27 free fermions in a polyomino of 15 squares

A B C · · · ·
D E F G H I J
K L M N O · ·

A to O are unit squares. Spinless fermions fill the lowest 27 levels λₙ of the continuum −∇² in their union, which has hard walls. Bound each level and the total energy. Which level is sin πx sin πy?

Bounds are rounded outwards (lower ones down, upper ones up). Gaps and percentages come from the printed bounds.

With area 15, the Li–Yau bound on the sum is 2π×27²/15 ≥ 305.3. Cutting the region into rectangles, and freeing each side that isn't entirely wall, lowers every level. A rectangle's levels are π² times the sum of (half-waves/length)² along x and y:

piece | size | hard on | levels/π²
ABCDEFKLM | 3×3 | left, bottom, top | (1/6)² + (1/3)² = 5/36; (1/2)² + (1/3)² = 13/36; (1/6)² + (2/3)² = 17/36; (1/2)² + (2/3)² = 25/36; (5/6)² + (1/3)² = 29/36; (1/6)² + 1 = 37/36; (5/6)² + (2/3)² = 41/36; (1/2)² + 1 = 5/4; (7/6)² + (1/3)² = 53/36; (5/6)² + 1 = 61/36; (1/6)² + (4/3)² = 65/36; (7/6)² + (2/3)² = 65/36; (1/2)² + (4/3)² = 73/36; (7/6)² + 1 = 85/36; (3/2)² + (1/3)² = 85/36; (5/6)² + (4/3)² = 89/36; too high: (3/2)² + (2/3)² = 97/36
GHNO | 2×2 | bottom, top | 0 + (1/2)² = 1/4; (1/2)² + (1/2)² = 1/2; 0 + 1 = 1; (1/2)² + 1 = 5/4; 1 + (1/2)² = 5/4; 1 + 1 = 2; 0 + (3/2)² = 9/4; (1/2)² + (3/2)² = 5/2; (3/2)² + (1/2)² = 5/2; too high: 1 + (3/2)² = 13/4
IJ | 2×1 | right, bottom, top | (1/4)² + 1 = 17/16; (3/4)² + 1 = 25/16; too high: (5/4)² + 1 = 41/16

Hard partitions raise every level:

piece | size | levels/π²
ABCDEFKLM | 3×3 | (1/3)² + (1/3)² = 2/9; (1/3)² + (2/3)² = 5/9; (2/3)² + (1/3)² = 5/9; (2/3)² + (2/3)² = 8/9; (1/3)² + 1 = 10/9; 1 + (1/3)² = 10/9; (2/3)² + 1 = 13/9; 1 + (2/3)² = 13/9; (1/3)² + (4/3)² = 17/9; (4/3)² + (1/3)² = 17/9; 1 + 1 = 2; (2/3)² + (4/3)² = 20/9; (4/3)² + (2/3)² = 20/9; 1 + (4/3)² = 25/9; (4/3)² + 1 = 25/9; (1/3)² + (5/3)² = 26/9; (5/3)² + (1/3)² = 26/9; (2/3)² + (5/3)² = 29/9; (5/3)² + (2/3)² = 29/9; too high: (4/3)² + (4/3)² = 32/9
GHNO | 2×2 | (1/2)² + (1/2)² = 1/2; (1/2)² + 1 = 5/4; 1 + (1/2)² = 5/4; 1 + 1 = 2; (1/2)² + (3/2)² = 5/2; (3/2)² + (1/2)² = 5/2; too high: 1 + (3/2)² = 13/4
IJ | 2×1 | (1/2)² + 1 = 5/4; 1 + 1 = 2; too high: (3/2)² + 1 = 13/4

Crouzeix–Raviart levels μₙ on triangles of diameter at most h give 1/λₙ ≤ 1/μₙ + (0.1893h)² (Liu). This proves λ₂₉ ≥ 30.5, which lets the Lehmann–Goerisch method turn 28 piecewise polynomial Ritz functions into lower bounds. Level by level, there are four lower bounds and two upper ones:

n | ≥ cut | ≥ enclosing 7×3 box | ≥ Liu | ≥ Lehmann | ≤ Ritz | ≤ partitioned
1 | 1.37 | 1.29 | 1.90 | 1.90601 | 1.90602 | 2.20
2 | 2.46 | 1.90 | 3.41 | 3.42175 | 3.42176 | 4.94
3 | 3.56 | 2.90 | 5.09 | 5.10689 | 5.10690 | 5.49
4 | 4.66 | 4.31 | 5.39 | 5.41375 | 5.41376 | 5.49
5 | 4.93 | 4.58 | 7.40 | 7.42952 | 7.42953 | 8.78
6 | 6.85 | 5.19 | 8.73 | 8.77629 | 8.77631 | 10.97
7 | 7.95 | 6.13 | 9.97 | 10.04079 | 10.04081 | 10.97
8 | 9.86 | 6.19 | 10.68 | 10.74216 | 10.74218 | 12.34
9 | 10.14 | 7.60 | 11.50 | 11.56001 | 11.56003 | 12.34
10 | 10.48 | 8.34 | 11.61 | 11.67053 | 11.67054 | 12.34
11 | 11.24 | 9.42 | 12.94 | 13.01921 | 13.01923 | 14.26
12 | 12.33 | 10.07 | 13.91 | 13.98713 | 13.98714 | 14.26
13 | 12.33 | 10.67 | 15.08 | 15.18274 | 15.18276 | 18.65
14 | 12.33 | 10.96 | 15.79 | 15.90254 | 15.90257 | 18.65
15 | 14.53 | 11.63 | 17.48 | 17.60144 | 17.60147 | 19.74
16 | 15.42 | 11.68 | 18.36 | 18.52442 | 18.52445 | 19.74
17 | 16.72 | 13.09 | 19.60 | 19.73920 | 19.73921 | 19.74
18 | 17.82 | 13.98 | 19.77 | 19.95607 | 19.95613 | 21.94
19 | 17.82 | 14.25 | 21.12 | 21.32174 | 21.32183 | 21.94
20 | 19.73 | 14.90 | 21.37 | 21.56601 | 21.56609 | 24.68
21 | 20.01 | 17.12 | 23.43 | 23.68474 | 23.68488 | 24.68
22 | 22.20 | 17.27 | 23.72 | 23.93814 | 23.93839 | 27.42
23 | 23.30 | 17.41 | 25.13 | 25.40232 | 25.40267 | 27.42
24 | 23.30 | 17.74 | 25.91 | 26.19383 | 26.19441 | 28.52
25 | 24.39 | 18.35 | 27.31 | 27.62746 | 27.62843 | 28.52
26 | 24.67 | 19.35 | 27.96 | 28.32782 | 28.32871 | 31.81
27 | 24.67 | 19.73 | 28.58 | 28.93105 | 28.93337 | 31.81

Below, bracketing sums the cut and partitioned columns, and the finer Liu row and the last row sum theirs. The other rows are separate runs. Rows with a polynomial degree use Lehmann–Goerisch and Ritz, on meshes that are plain or graded towards the re-entrant corners. Liu's totals are compared with the last upper bound.

method | size | total ≥ | total ≤ | gap/upper | time
bracketing | 3 and 3 pieces | 375 | 480 | 22% | –
Liu, h = 0.35 | 680 edges | 385.6 | – | 12% | 90 ms
Liu, h = 0.088 | 11360 edges | 433.1 | – | 0.89% | 2.4 s
degree 2 | 201 functions | no bound, as Ritz value 28 is 31.91 | 454.0 | – | 10 ms
degree 3 | 481 functions | 427 | 438 | 2.5% | 50 ms
degree 3, graded | 685 functions | 429.5 | 437.7 | 1.9% | 70 ms
degree 5, graded | 2561 functions | 436.9735 | 436.9796 | 0.0014% | 0.2 s

The function sin πx sin πy vanishes on every grid line, so 2π² = 19.739… is an exact level. Only the enclosure of λ₁₇ contains it, so it is that level, and simple. It has 15 nodal domains, where Courant's theorem allows 17.